An exciton in a square quantum well in a magnetic field

An electron and a hole with m_h/m_e = 1 lie between hard walls at z = 0 and 1. With p their relative momentum in the plane and r their distance, H = ½(p + A)² − 0.25∂²/∂z_e² − 0.25∂²/∂z_h² − 1/r, and A = 2.5(−y, x), in effective atomic units. In the continuum, enclose E, the lowest level with L_z = 0 that is even about the midplane, measured from ½π² + 2.5.

Bounds are rounded outwards (lower ones down, upper ones up), with the costs Δ rounded down, and θ and the lowest K up. Percentages come from the printed bounds, and the one after “at most” is rounded up.

With ρ the distance in the plane, 1/r ≤ 1/ρ, and dropping the diamagnetic term gives the two-dimensional level n = 1/2, E ≥ −2 − 2.5, the last term being B(L_z − 1)/2.

Subband n is sin(nπz). The next six pairs of electron and hole subbands of even parity, (2, 2), (1, 3), (3, 1), (3, 3), (2, 4) and (4, 2), cost 3, 4, 4, 8, 9 and 9 times ½π² more than the lowest, or at least Δ = 14.8, 19.7, 19.7, 39.4, 44.4 and 44.4. Hydrogen's ground state and the diamagnetic inequality give ⟨1/r⟩ ≤ √(2⟨K⟩) for the whole kinetic energy K. The ratio of that bound to K's excess over the threshold falls as K grows. So in the higher subbands it is greatest at their lowest K, about 22.3, where it's √44.6/14.8 ≤ θ = 0.46. So 0.54Δ is left after the attraction. Let V(ρ) be the elements of 1/r from the lowest subband, with V₁ the diagonal one. Keeping that subband alone, the planar well of depth V₁ bounds E from above. Completing a square with each higher subband's remaining cost gives the deeper well W = V₁ + ΣV²/(0.54Δ), which bounds it from below. The table shows three of the V. Its W sums five, unrounded, and charges the rest of the variance to the sixth Δ.
ρ | 1/ρ | V₁ | V to (2, 2) | V to (1, 3) | V to (3, 1) | variance of 1/r | W | 0.82/ρ − 0.25 + 3.125ρ²
0.04 | 25.0 | 8.02 | 3.2 | −1.7 | −1.7 | 41 | 10.9 | 20.3
0.06 | 16.7 | 6.84 | 2.5 | −1.3 | −1.3 | 20 | 8.36 | 13.4
0.08 | 12.5 | 6.02 | 2.0 | −1.0 | −1.0 | 11 | 6.93 | 10.0
0.1 | 10.0 | 5.41 | 1.6 | −0.87 | −0.87 | 6.7 | 5.99 | 7.98
0.2 | 5.00 | 3.63 | 0.73 | −0.40 | −0.40 | 1.1 | 3.74 | 3.98
0.3 | 3.33 | 2.73 | 0.39 | −0.22 | −0.22 | 0.28 | 2.76 | 2.76
0.4 | 2.50 | 2.19 | 0.23 | −0.13 | −0.13 | 0.092 | 2.20 | 2.30
0.6 | 1.67 | 1.55 | 0.096 | −0.055 | −0.055 | 0.016 | 1.55 | 2.24
0.8 | 1.25 | 1.20 | 0.048 | −0.028 | −0.028 | 0.0039 | 1.20 | 2.78
1 | 1.00 | 0.971 | 0.027 | −0.015 | −0.015 | 0.0012 | 0.971 | 3.70
The last column is proved to exceed W, so E ≥ −2.5 + 0.25 − 0.82²/(2·0.5²) ≥ −3.60. The mean squared separation along z is 1·(1/6 − 1/π²) ≈ 0.0653, so far out V₁ ≈ 1/ρ − 0.0327/ρ³.

Fine staircases put V₁'s level between −2.270 and −2.257, so E ≤ −2.257. All the V² add up to the variance of 1/r in the lowest subband, so W's sum can stop after a few terms, with the remainder charged to the next Δ:
terms | next Δ | lower | gap/binding | seconds
0 | 14.8 | −2.530 | 12% | 0.5
1 | 19.7 | −2.478 | 9.8% | 0.4
2 | 19.7 | −2.478 | 9.8% | 0.5
3 | 39.4 | −2.417 | 7.1% | 0.5
5 | 44.4 | −2.412 | 6.9% | 0.4
So one subband misses at most 6.9% of the binding energy, which is taken at the upper bound. The staircases' own error is 8.4% of the last gap.

The one-subband state has ⟨ρ⟩ ≈ 0.469 and ⟨V₁⟩ ≈ 2.44, and ⟨V²⟩/Δ is 0.49/14.8 ≈ 0.033 for (2, 2), 0.14/19.7 ≈ 0.0071 for (1, 3), 0.14/19.7 ≈ 0.0071 for (3, 1), 0.21/39.4 ≈ 0.0053 for (3, 3) and 0.052/44.4 ≈ 0.0012 for (2, 4) (uncertified).

Scaling the width, with each E measured from its own subband:
width | θ | lower | upper | gap/binding
0.3 | 0.13 | −2.9984 | −2.9811 | 0.58%
0.6 | 0.27 | −2.6480 | −2.5946 | 2.1%
0.8 | 0.36 | −2.5018 | −2.4090 | 3.9%
1 | 0.46 | −2.412 | −2.257 | 6.9%
1.2 | 0.56 | −2.385 | −2.129 | 12%